Four protons and five neutrons in the 0h11/2 shell with a Gaussian force: bounds on the lowest I = 9/2, T = 1/2 level

Four protons and five neutrons occupy one j = 11/2 orbit, a finite basis of 24 states. In MeV,
H = −2 n₀ − 1.93 n₁ − 1.82 n₂ − 1.67 n₃ − 1.52 n₄ − 1.38 n₅ − 1.26 n₆ − 1.19 n₇ − 1.16 n₈ − 1.2 n₉ − 1.34 n₁₀ − 1.73 n₁₁,
where n_J counts the pairs of angular momentum J = 0, …, 11 (isospin 1 for even J, 0 for odd). The pair energies come, scaled and rounded, from an attraction ∝ exp(−r²/μ²) that is the same in all partial waves, with μ = 2 in units of the oscillator length. Bound E, the lowest of the 428 levels with total spin I = 9/2 and isospin T = 1/2.

Bounds are rounded outwards (lower ones down, upper ones up), and the certificate's collected terms down. Gaps and percentages come from the printed numbers.

⟨H⟩ depends only on the mean n_J ≥ 0, so minimizing it under any conditions that every state obeys bounds E from below. There are 9·8/2 = 36 pairs, so E ≥ 36·(−2) = −72. Written as a sum over pairs, T² fixes Y = n₀ + n₂ + n₄ + n₆ + n₈ + n₁₀ at T(T + 1)/2 + 3·9·7/8 = 24. Likewise I² fixes X = 2 n₁ + 6 n₂ + 12 n₃ + 20 n₄ + 30 n₅ + 42 n₆ + 56 n₇ + 72 n₈ + 90 n₉ + 110 n₁₀ + 132 n₁₁ at I(I + 1) + 9·7·j(j + 1) = 99/4 + 9009/4 = 2277. These sum rules give −64.61, at n₀ = 177/10, n₁₀ = 63/10 and n₁₁ = 12.

The square of the rank-k multipole operator (k = 2, …, 11) can't be negative. Recoupled into pairs, it is G_k = 9 + 2 Σ R_k(J) n_J ≥ 0, with R_k(J) = −12(−1)^J{11/2 11/2 J; 11/2 11/2 k} (a 6j symbol). The isovector one (k ≥ 1) is G′_k = 27 + 2 (Σ_(J even) − 3 Σ_(J odd)) R_k(J) n_J ≥ 0. The SO(5) quasi-spin Casimir gives n₀ = [(9 − v)(21 − v)/4 + t(t + 1) − 3/4]/12 at seniority v and reduced isospin t. State counting allows (v, t) = (3, 3/2), (3, 1/2), (5, 5/2), (5, 3/2) and (5, 1/2), with n₀ = 5/2, 9/4, 2, 19/12 and 4/3, and three more, down to 0, so n₀ ≤ 5/2.

Of these 22 inequalities the minimum violates twelve. Each step imposes the violated one that raises the bound most. Only the closest runners-up are named, and bounds come from the unrounded minima.
1. G₃ = 9 − (6006 n₀ + 4998 n₁ + 3198 n₂ + 1006 n₃ − 1058 n₄ − 2450 n₅ − 2730 n₆ − 1722 n₇ + 294 n₈ + 2358 n₉ + 2574 n₁₀ − 2178 n₁₁)/3003 is −23.1 there. Imposing G₃ ≥ 0 gives E ≥ −60.77, at n₂ ≈ 14.51, n₄ ≈ 4.86, n₁₀ ≈ 4.62 and n₁₁ = 12. In its place, G₁₁ (which was −26) would give −60.83, G′₃ (which was −40) would give −61.89 and G′₁ (which was −63) would give −62.11.
2. G′₁ = 27 − (286 n₀ − 834 n₁ + 262 n₂ − 714 n₃ + 206 n₄ − 498 n₅ + 118 n₆ − 186 n₇ − 2 n₈ + 222 n₉ − 154 n₁₀ + 726 n₁₁)/143 is −62.5 there. Imposing G′₁ ≥ 0 gives E ≥ −57.49, at n₁ ≈ 4.30, n₂ ≈ 3.43, n₄ ≈ 11.46, n₁₀ ≈ 9.11 and n₁₁ ≈ 7.70. In its place, G₁₁ (which was −10) would give −58.92, G′₃ (which was −17) would give −59.43 and G₈ (which was −2.1) would give −60.76.
3. G′₂ = 27 + (10010 n₀ − 27510 n₁ + 7562 n₂ − 15990 n₃ + 2690 n₄ + 210 n₅ − 2590 n₆ + 13314 n₇ − 5110 n₈ + 12090 n₉ − 550 n₁₀ − 18150 n₁₁)/5005 is −14.2 there. Imposing G′₂ ≥ 0 gives E ≥ −57.22, at n₂ ≈ 6.96, n₃ ≈ 4.38, n₄ ≈ 7.38, n₅ ≈ 0.329, n₁₀ ≈ 9.66 and n₁₁ ≈ 7.29. In its place, G′₄ (which was −17) would give −57.36.
4. G₄ = 9 + (6006 n₀ + 4326 n₁ + 1614 n₂ − 1058 n₃ − 2593 n₄ − 2345 n₅ − 525 n₆ + 1659 n₇ + 2373 n₈ + 333 n₉ − 2871 n₁₀ + 1089 n₁₁)/3003 is −2.02 there. Imposing G₄ ≥ 0 gives E ≥ −57.19, at n₀ ≈ 3.439, n₂ ≈ 1.403, n₃ ≈ 4.297, n₄ ≈ 9.598, n₅ ≈ 0.4240, n₁₀ ≈ 9.560 and n₁₁ ≈ 7.279. In its place, G₆ (which was −2.5) would give −57.21.
5. Imposing n₀ ≤ 5/2 gives E ≥ −57.17, at n₀ = 5/2, n₁ ≈ 0.5350, n₂ ≈ 2.766, n₃ ≈ 3.383, n₄ ≈ 9.171, n₅ ≈ 0.8176, n₁₀ ≈ 9.563 and n₁₁ ≈ 7.264. In its place, G₇ (which was −0.77) would give −57.19.
Now all 22 hold. For a certificate, subtract the conditions with rounded multipliers, collect terms, and give all 36 pairs the lowest coefficient:
H ≥ H − 0.226 G₃ − 0.0712 G′₁ − 0.0302 G′₂ − 0.0465 G₄ − 0.0196 (5/2 − n₀) − 0.337 (Y − 24) − 0.00331 (X − 2277)
≥ 10.3855 − 1.8764 n₀ − 1.8768 n₁ − 1.8764 n₂ − 1.8767 n₃ − 1.8764 n₄ − 1.8766 n₅ − 1.8590 n₆ − 1.7036 n₇ − 1.7202 n₈ − 1.2881 n₉ − 1.8763 n₁₀ − 1.8768 n₁₁
≥ 10.3855 − 36·1.8768 ≥ −57.18. The unrounded certificate, which isn't printed, proves the stronger −57.17.
Leaving out one group at a time, the linear program falls to −58.82 without the G′_k, to −58.59 without the odd-rank G_k, to −57.22 without the even-rank G_k and to −57.18 without seniority.

Trial states in this sector bound E from above. The best I = 9/2, T = 1/2 vector in 15,800 determinants (0.6 s), with n_J ≈ 1.23, 1.07, 4.22, 1.55, 4.96, 1.59, 3.66, 0.73, 2.02, 1.41, 7.91, 5.66, gives E ≤ −54.41. (A state of greatest G₂ does as well, to two decimals.) The best vector's excess of 2.77 MeV over −57.18 comes from the certificate's terms (multiplier times value in the unrounded state), led by 0.5887·1.41 for n₉ (30%), 0.226·2.57 for G₃ (21%), 0.0712·4.72 for G′₁ (12%), 0.1566·2.02 for n₈ (11%) and 0.0465·5.20 for G₄ (9%).

For O of the form a†a†a† (T1) or a†a†a (T2), the three-body terms of O†O + OO† ≥ 0 cancel, which leaves 61 matrix conditions on the n_J, of size ≤ 12. Step 5 violates 32, above all T2 at rank 7/2 and isospin 1/2. That one implies 8 n₀ + 14 n₁ + 19 n₂ + 5 n₄ − 8 n₅ + 20 n₆ + 22 n₇ + 13 n₈ + 80 n₉ − 19 n₁₀ − 20 n₁₁ ≥ 0, where step 5 has −208, and this cut alone gives −56.54. With all 61, a minimum (uncertified) has n_J ≈ 1.77, 1.13, 3.77, 1.60, 5.50, 1.49, 3.11, 0.64, 1.63, 1.25, 8.22, 5.89.
conditions | E ≥ | gap | time
sum rules | −64.61 | 220% | <1 ms
linear program | −57.17 | 59% | 5 ms
+ T1 | −56.38 | 42% | 30 ms
+ T2 | −54.95 | 12% | 90 ms
Gaps to the upper bound are shares of the 4.64 MeV of binding below −49.77, the mean energy of all T = 1/2 states. So −54.95 ≤ E ≤ −54.41 MeV, with the lower bound from the T2 row, whose own certificate isn't printed.

Nearby spins have these numbers of levels, two lower bounds and upper bound.
I | levels | linear program | + T1, T2 | E ≤
1/2 | 100 | −57.25 | −55.06 | −53.32
3/2 | 192 | −57.24 | −55.05 | −53.65
5/2 | 282 | −57.22 | −55.02 | −53.76
7/2 | 364 | −57.20 | −54.99 | −54.49
9/2 | 428 | −57.17 | −54.95 | −54.41
11/2 | 486 | −57.15 | −54.90 | −54.31
13/2 | 527 | −57.09 | −54.84 | −54.19
15/2 | 551 | −57.04 | −54.76 | −54.07
The lowest T = 1/2 level lies at or below −54.49. Run on all 34 possible spins, listed or not, the linear program leaves I ≤ 49/2 for it, the least bound among the rest being −54.42 at I = 51/2. Adding T1 and T2 leaves I ≤ 19/2, the least bound among the rest being −54.48 at I = 21/2.